Contact wells on a line

(a) A particle on the line has H = −d²/dx² − Σgᵢδ(x − xᵢ) (ħ²/2m = 1), with g = (1/2, 1/2, −3, 3/2) at the points 0, 1, 3, 4. Enclose the lowest energy E₀.
(b) As in (a), with g = (1, 1/2, −3, 3/2).
(c) As in (a), with g = (3/2, 1/2, −3, 3/2).

Bounds are rounded outwards (lower ones down, upper ones up). Gaps and percentages come from the rounded numbers as printed.

(a) At fixed values v on the wells, the least ∫(ψ′² + κ²ψ²) is κv·Mv. A stretch of length L adds coth κL to M's diagonal at both ends and −1/sinh κL between them, and a half-line adds 1. So E₀ ≥ −κ² exactly when κM − diag g ≥ 0, and as no off-diagonal entry is positive it is enough that κ(Mv)ᵢ ≥ gᵢvᵢ for one positive v. Rational e^κ makes M rational.

κ = ln 3 gives (coth, 1/sinh) = (5/4, 3/4) for L = 1 and (41/40, 9/40) for L = 2. With v = (1, 1, 1, 1),
  (3/2) ln 3 ≥ 1/2, as (Mv)₁ = 9/4 − 3/4 = 3/2
  (13/10) ln 3 ≥ 1/2, as (Mv)₂ = −3/4 + 91/40 − 9/40 = 13/10
  (13/10) ln 3 ≥ −3, as (Mv)₃ = −9/40 + 91/40 − 3/4 = 13/10
  (3/2) ln 3 ≥ 3/2, as (Mv)₄ = −3/4 + 9/4 = 3/2
so E₀ ≥ −ln²3 > −1.2070.

κ = ln(9/5) gives (coth, 1/sinh) = (53/28, 45/28) for L = 1 and (3593/2968, 2025/2968) for L = 2. With v = (4, 5, 7, 33),
  (99/28) ln(9/5) ≥ 2, as (Mv)₁ = 81/7 − 225/28 = 99/28
  (1600/371) ln(9/5) ≥ 5/2, as (Mv)₂ = −45/7 + 46055/2968 − 2025/424 = 1600/371
  −(51529/1484) ln(9/5) ≥ −21, as (Mv)₃ = −10125/2968 + 9211/424 − 1485/28 = −51529/1484
  (1179/14) ln(9/5) ≥ 99/2, as (Mv)₄ = −45/4 + 2673/28 = 1179/14
so E₀ ≥ −ln²(9/5) > −0.3455.

κ = ln(7/4) gives (coth, 1/sinh) = (65/33, 56/33) for L = 1 and (2657/2145, 1568/2145) for L = 2. Then v = (1, 1, 1, 4) has Mv = (14/11, 558/715, −3082/715, 112/11), and κv·Mv = (14/11 + 558/715 − 3082/715 + 448/11) ln(7/4) < 1/2 + 1/2 − 3 + 24 = Σgv². So E₀ ≤ −ln²(7/4) < −0.3131.

So −0.3455 ≤ E₀ ≤ −0.3131, a gap of 9.5% of |E₀|. Numerically (uncertified) E₀ ≈ −0.34238. On the same scale the lower bounds −1.2070 and −0.3455 miss it by 253% and 0.91%, and the upper by 8.6%.

(b) κ = ln 3 gives (coth, 1/sinh) = (5/4, 3/4) for L = 1 and (41/40, 9/40) for L = 2. With v = (1, 1, 1, 1),
  (3/2) ln 3 ≥ 1, as (Mv)₁ = 9/4 − 3/4 = 3/2
  (13/10) ln 3 ≥ 1/2, as (Mv)₂ = −3/4 + 91/40 − 9/40 = 13/10
  (13/10) ln 3 ≥ −3, as (Mv)₃ = −9/40 + 91/40 − 3/4 = 13/10
  (3/2) ln 3 ≥ 3/2, as (Mv)₄ = −3/4 + 9/4 = 3/2
so E₀ ≥ −ln²3 > −1.207.

κ = ln 2 gives (coth, 1/sinh) = (5/3, 4/3) for L = 1 and (17/15, 8/15) for L = 2. With v = (4, 3, 1, 4),
  (20/3) ln 2 ≥ 4, as (Mv)₁ = 32/3 − 4 = 20/3
  (38/15) ln 2 ≥ 3/2, as (Mv)₂ = −16/3 + 42/5 − 8/15 = 38/15
  −(62/15) ln 2 ≥ −3, as (Mv)₃ = −8/5 + 14/5 − 16/3 = −62/15
  (28/3) ln 2 ≥ 6, as (Mv)₄ = −4/3 + 32/3 = 28/3
so E₀ ≥ −ln²2 > −0.481.

κ = ln(9/5) gives (coth, 1/sinh) = (53/28, 45/28) for L = 1 and (3593/2968, 2025/2968) for L = 2. Then v = (3, 2, 1, 3) has Mv = (153/28, 2087/2968, −1307/424, 99/14), and κv·Mv = (459/28 + 2087/1484 − 1307/424 + 297/14) ln(9/5) < 9 + 2 − 3 + 27/2 = Σgv². So E₀ ≤ −ln²(9/5) < −0.345.

So −0.481 ≤ E₀ ≤ −0.345, a gap of 36% of |E₀|. Numerically (uncertified) E₀ ≈ −0.3746. On the same scale the lower bounds −1.207 and −0.481 miss it by 222% and 28%, and the upper by 7.9%.

(c) κ = ln 3 gives (coth, 1/sinh) = (5/4, 3/4) for L = 1 and (41/40, 9/40) for L = 2. With v = (1, 1, 1, 1),
  (3/2) ln 3 ≥ 3/2, as (Mv)₁ = 9/4 − 3/4 = 3/2
  (13/10) ln 3 ≥ 1/2, as (Mv)₂ = −3/4 + 91/40 − 9/40 = 13/10
  (13/10) ln 3 ≥ −3, as (Mv)₃ = −9/40 + 91/40 − 3/4 = 13/10
  (3/2) ln 3 ≥ 3/2, as (Mv)₄ = −3/4 + 9/4 = 3/2
so E₀ ≥ −ln²3 > −1.207.

κ = ln(7/3) gives (coth, 1/sinh) = (29/20, 21/20) for L = 1 and (1241/1160, 441/1160) for L = 2. With v = (11, 7, 1, 2),
  (98/5) ln(7/3) ≥ 33/2, as (Mv)₁ = 539/20 − 147/20 = 98/5
  (3311/580) ln(7/3) ≥ 7/2, as (Mv)₂ = −231/20 + 20461/1160 − 441/1160 = 3311/580
  −(65/29) ln(7/3) ≥ −3, as (Mv)₃ = −3087/1160 + 2923/1160 − 21/10 = −65/29
  (77/20) ln(7/3) ≥ 3, as (Mv)₄ = −21/20 + 49/10 = 77/20
so E₀ ≥ −ln²(7/3) > −0.718.

κ = ln(11/5) gives (coth, 1/sinh) = (73/48, 55/48) for L = 1 and (7633/7008, 3025/7008) for L = 2. Then v = (2, 1, 0, 0) has Mv = (187/48, 2231/7008, −3025/7008, 0), and κv·Mv = (187/24 + 2231/7008) ln(11/5) < 6 + 1/2 = Σgv². So E₀ ≤ −ln²(11/5) < −0.621.

So −0.718 ≤ E₀ ≤ −0.621, a gap of 15% of |E₀|. Numerically (uncertified) E₀ ≈ −0.6559. On the same scale the lower bounds −1.207 and −0.718 miss it by 84% and 9.5%, and the upper by 5.3%.